Four electrons in a double well, in one dimension

Four electrons (ħ = m = 1) move in the continuum on the whole line, in the potential v(x) = −7/cosh²(x + 1.25) − 6/cosh²(x − 1.25). They have the softened Coulomb repulsion w(r) = 1/√(r² + 1). E is the lowest singlet, and E′ the lowest triplet.

Bounds, including those on v and orbital energies, are rounded outwards (lower ones down, upper ones up). Gaps come from the printed numbers.

Cutting the line at ±7 with Neumann conditions can only lower E, and v ≥ −0.001 outside. With one, two, three or four electrons out there, their repulsion dropped and the rest bounded as below, the energy is at least −14.320 − 0.001 = −14.321, −10.367 − 2 × 0.001 = −10.369, −5.612 − 3 × 0.001 = −5.615 or −4 × 0.001 = −0.004. So a lower bound for |x| < 7 holds on the whole line, up to −14.321.

Inside the cuts, orbitals 1 to 5 have energies of at least −5.612, −4.799, −3.187, −2.176, −0.991. Dropping w gives E ≥ −2 × 5.612 − 2 × 4.799 = −20.822.

A preliminary trial state gives E ≤ −17.43. Bazley's inequality w ≥ P[P(w + c)⁻¹P]⁻¹P − c holds for any projection P and shift c > 0. If P keeps the orbital products with energy under the cutoff −17.43 + 6c, all others stay at or above −17.43, and a finite matrix gives the bound. Projected singly, the pairs in the orbitals (1,1,2,2), even or odd under exchange, would trade means for harmonic means:
pair | number | ⟨w⟩ | 1/⟨1/(w + 0.2)⟩ − 0.2
(1,1) even | 1 | 0.871 | 0.849
(1,2) odd | 3 | 0.432 − 0.014 ≈ 0.418 | 0.401
(1,2) even | 1 | 0.432 + 0.014 ≈ 0.446 | 0.416
(2,2) even | 1 | 0.849 | 0.813
First order is about −20.822 + 0.871 + 3 × 0.418 + 0.446 + 0.849 ≈ −17.402. The cutoff −16.23 keeps ten singlets and gives −17.457. The best trial state's main configurations in the first eight orbitals have these uncertified weights.
orbitals | energy | in that matrix's lowest state | in the best trial state
(1,1,2,2) | −2 × 5.612 − 2 × 4.799 = −20.822 | 0.9862 | 0.9855
(1,2,2,3) | −5.612 − 2 × 4.799 − 3.187 = −18.397 | 0.0050 | 0.0049
(1,1,2,3) | −2 × 5.612 − 4.799 − 3.187 = −19.210 | 0.0044 | 0.0044
(1,1,2,4) | −2 × 5.612 − 4.799 − 2.176 = −18.199 | 0.0038 | 0.0039
(1,2,2,4) | −5.612 − 2 × 4.799 − 2.176 = −17.386 | 0.0005 | 0.0006
(1,1,2,5) | −2 × 5.612 − 4.799 − 0.991 = −17.014 | 0.0001 | 0.0002
all others | – | under 0.0005 | 0.0005

Rayleigh–Ritz with walls at ±7 gives upper bounds, and gaps are relative to w's effect, 3.39.
c | cutoff | Neumann states | lower | upper | gap | time
0.2 | −16.23 | 10 | −17.457 | −17.434 | 0.68% | 70 ms
0.5 | −14.43 | 32 | −17.4411 | −17.4360 | 0.15% | 60 ms
1 | −11.43 | 122 | −17.4378 | −17.4366 | 0.035% | 0.12 s
1.5 | −8.43 | 400 | −17.43705 | −17.43671 | 0.010% | 0.34 s
2 | −5.43 | 985 | −17.43686 | −17.43674 | 0.0035% | 1.2 s
So −17.43686 ≤ E ≤ −17.43674. Removing electrons in turn (the least spin is lowest, by Lieb–Mattis) leaves three electrons in [−14.31971, −14.31954], costing 3.11703 to 3.11732, then two electrons in [−10.36659, −10.36658], costing 3.95295 to 3.95313, then one electron in [−5.61177, −5.61176], costing 4.75481 to 4.75483.

The same method encloses the other states.
state | bound without w (inside the cuts) | main orbitals and weight | lower | upper | minus E
lowest triplet | −19.210 | (1,1,2,3), 96% | −15.70885 | −15.70841 | [1.72789, 1.72845]
lowest quintet | −15.774 | (1,2,3,4), 98% | −12.70236 | −12.70216 | [4.73438, 4.73470]
The ratio of the quintet's excitation energy to the triplet's lies in [2.7390, 2.7402].

Other repulsions give:
w | E | E′ − E
0.1/√(r² + 1) | [−20.47835, −20.47834] | [1.62514, 1.62518]
0.25/√(r² + 1) | [−19.96736, −19.96733] | [1.64507, 1.64521]
0.5/√(r² + 1) | [−19.11945, −19.11938] | [1.67610, 1.67642]
1.5/√(r² + 1) | [−15.77113, −15.77075] | [1.76085, 1.76263]